Weighted cluster bounds for the attractive Hubbard model on the square lattice at n = 3/4

Spin-½ electrons move on an infinite two-dimensional lattice. The bond vectors, in the lattice basis, are (1,0), (0,1). Each site has four bonds.

  H = −Σ_bonds t T_ij + Σ_sites U d_i,

with T_ij = Σ_σ (c†_iσ c_jσ + h.c.), n_i = n_i↑ + n_i↓ and d_i = n_i↑ n_i↓. Here t = 1 and U = −8. There are n = 3/4 electrons per site, and e is the ground-state energy per site. How well do clusters of 2 to 8 sites, and stars, bound e from below?

Bounds are rounded outwards (lower ones down, upper ones up), and levels are rounded down unless marked “about”. Unless stated otherwise, gaps and percentages come from the printed numbers.

Single bonds. Sharing each site's terms equally among its bonds writes H as a sum of two-site operators h.
  2 per cell: h = −T_12 − 2(d_1 + d_2). Its covalent and even ionic singlets form [[0, −2], [−2, −2]]. With N = 0 to 4 electrons the lowest levels are 0, −1, −1 − √5 ≥ −3.2361, −3 and −4.
A bond holds N = 3/2 on average, and the cheapest mixture has N = 0 and 2, with weights 1/4 and 3/4, so e ≥ 2 × [1/4 × (0) + 3/4 × (−3.2361)] ≥ −4.8542.

Stars. Give each site its own terms, with μ = −4.2, and half of each of its bonds. Its neighbours then enter through a single orbital 2, with hopping ½√(Σt²).
  Σt² = 4 × 1², so h = −T_12 − 8 d_1 + 4.2 n_1, with lowest levels 0, 2.1 − 0.1√541 ≥ −0.2260, −0.6679, 2.3 − 0.1√461 ≥ 0.1529 and 0.4 for N = 0 to 4.
So e ≥ −0.6679 − 4.2 × 0.75 = −3.8179.

Upper bounds come from trial states. Uncorrelated sites, filled at random so as to minimize just the on-site terms, have energy −3. A BCS state (on-site pair amplitudes up to 0.43) gives e ≤ −3.4397. Separate strips holding 7/8 of the bonds, in matrix-product states of bond dimension 120, give e ≤ −3.4294. A gap is the distance from a lower bound to −3.4397, relative to the energy −3 + 3.4397 = 0.4397 gained over the uncorrelated sites.

Anderson's clusters. Averaging a ground state over the lattice's symmetries keeps its energy and gives equivalent terms equal means. So if a cluster operator h has the same total coefficient, for each type of term, as one cell of H − μ Σ n_i, then e − 0.75μ = ⟨h⟩, which is at least the lowest level λ of h over all sectors of particle number and Sᶻ. Each bound has its own best μ, and a cluster's means refer to a mixture of the lowest states of h with the right density. The table gives the lower bound on e when each total is shared equally, and when the shares are optimized. Sites are named by position, so 10 is the site at (1,0).
row | sites | shape | bonds | largest sector | equal weights | optimized | gap | seconds
(a) | 00 01 10 | path | 2 | 9 | −4.5863 | −4.3828 | 214% | <0.1
(b) | 00 01 10 11 | 4-ring | 4 | 36 | −3.9773 | −3.9773 | 122% | <0.1
(c) | 00 01 02 11 | star | 3 | 36 | −4.2921 | −4.0049 | 129% | <0.1
(d) | 00 01 02 10 11 | 4-ring, one dangling site | 5 | 100 | −4.0173 | −3.8717 | 98% | 0.2
(e) | 01 10 11 12 21 | star | 4 | 100 | −4.1402 | −3.7947 | 81% | 0.1
(f) | 00 01 02 10 11 12 | two 4-rings | 7 | 400 | −3.8549 | −3.7767 | 77% | 0.4
(g) | 01 02 10 11 12 21 | 4-ring, two dangling sites | 6 | 400 | −4.0074 | −3.7568 | 72% | 0.5
(h) | 00 01 02 10 11 12 21 | two 4-rings, one dangling site | 8 | 1225 | −3.8746 | −3.7026 | 60% | 2
(i) | 00 01 02 10 11 12 20 21 | three 4-rings | 10 | 4900 | −3.8068 | −3.6759 | 54% | 10
(j) | 01 02 10 11 12 13 21 22 | two 4-rings, two dangling sites | 9 | 4900 | −3.8901 | −3.6625 | 51% | 5
With equal weights (d), (e), (g), (h) and (j) each lose to some smaller cluster. Optimized, (e) with 5 sites beats every equal-weight row. At equal size, optimized (e) beats (d), (g) beats (f) and (j) beats (i) despite having fewer bonds.

Number the sites as listed, from 1. Row (a) has bonds 12 13. Its optimized weights, at μ = −4.5, round to
  h = −2(T_12 + T_13)/2 − 6.32 d_1 − 1.68(d_2 + d_3)/2 + 3.57 n_1 + 0.93(n_2 + n_3)/2.
With 0, 1, 2, … electrons the lowest levels are about 0.00, −0.08, −1.008, −0.75, −1.008, 0.72, 1.00. The proved minimum gives e ≥ −1.0085 − 4.5 × 0.75 = −4.3835. A separate certificate, not shown, has less rounded coefficients, and its own minimum over all particle numbers gives −4.3828.

Row (f) has bonds 12 14 23 25 36 45 56. Its optimized weights, at μ = −4.35, round to
  h = −1.21(T_12 + T_23 + T_45 + T_56)/4 − 0.23(T_14 + T_36)/2 − 0.56 T_25 − 1.56(d_1 + d_3 + d_4 + d_6)/4 − 6.44(d_2 + d_5)/2 + 0.93(n_1 + n_3 + n_4 + n_6)/4 + 3.42(n_2 + n_5)/2.
The levels are about 0.00, −0.04, −0.46, −0.38, −0.514, −0.38, −0.516, −0.32, −0.34, −0.08, −0.10, 0.57, 0.70. The proved minimum gives e ≥ −0.5156 − 4.35 × 0.75 = −3.7781. A separate certificate with less rounded coefficients gives −3.7767.

Row (g) has bonds 12 14 25 34 45 46. Its optimized weights, at μ = −4.27, round to
  h = −0.22(T_12 + T_25)/2 − 1.01(T_14 + T_45)/2 − 0.77(T_34 + T_46)/2 − 1.54(d_1 + d_5)/2 − 0.25 d_2 − 0.42(d_3 + d_6)/2 − 5.79 d_4 + 0.82(n_1 + n_5)/2 + 0.15 n_2 + 0.23(n_3 + n_6)/2 + 3.07 n_4.
The levels are about 0.00, −0.06, −0.514, −0.46, −0.554, −0.48, −0.555, −0.47, −0.549, −0.40, −0.43, 0.43, 0.54. The proved minimum gives e ≥ −0.5550 − 4.27 × 0.75 = −3.7575. A separate certificate with less rounded coefficients gives −3.7568.

Row (j) has bonds 12 14 25 34 45 47 56 58 78. In its certificate, at μ = −4.32, h is the sum over rows of the coefficient times the average of the operators.
operators | equal share | mean at equal shares (uncertified) | optimized coefficient, rounded
T_ij, total −2:
  T_12, T_78 | 2/9 | 0.84 | −0.16
  T_14, T_25, T_47, T_58 | 4/9 | 0.77 | −0.99
  T_34, T_56 | 2/9 | 0.79 | −0.34
  T_45 | 1/9 | 0.39 | −0.51
d_i, total −8:
  d_1, d_2, d_7, d_8 | 1/2 | 0.33 | −1.48
  d_3, d_6 | 1/4 | 0.14 | −0.06
  d_4, d_5 | 1/4 | 0.40 | −6.46
n_i, total 4.32:
  n_1, n_2, n_7, n_8 | 1/2 | 0.81 | 0.84
  n_3, n_6 | 1/4 | 0.35 | 0.04
  n_4, n_5 | 1/4 | 1.03 | 3.44
The levels are about 0.00, −0.04, −0.35, −0.36, −0.406, −0.385, −0.423, −0.403, −0.421, −0.375, −0.381, −0.27, −0.28, −0.09, −0.06, 0.56, 0.64. The proved minimum gives e ≥ −0.4226 − 4.32 × 0.75 = −3.6626. A separate certificate with less rounded coefficients gives −3.6625. Equal weights let ⟨n_4⟩ exceed ⟨n_3⟩ by 0.68, and the optimum brings both to about 0.75.

Reweighting (j) gains 0.2276, or 51% of its gap at equal weights. By the unrounded bounds of separate runs, reweighting only n_i gives 11% of that gain, only T_ij gives 8% and only d_i gives 7%. Reweighting all but n_i gives 15%, all but T_ij gives 44% and all but d_i gives 21%.

The gap 0.2228 of (j) splits among the terms of H by the difference of their uncertified means:
term | coefficient per site | mean in the bound | in the best trial state | part of the gap
T_ij | −2 | 0.6326 | 0.4141 | 0.437
d_i | −8 | 0.2997 | 0.3265 | −0.214

Result: −3.6625 ≤ e ≤ −3.4397, a gap of 51%. The lower bound comes from the separate certificate for row (j).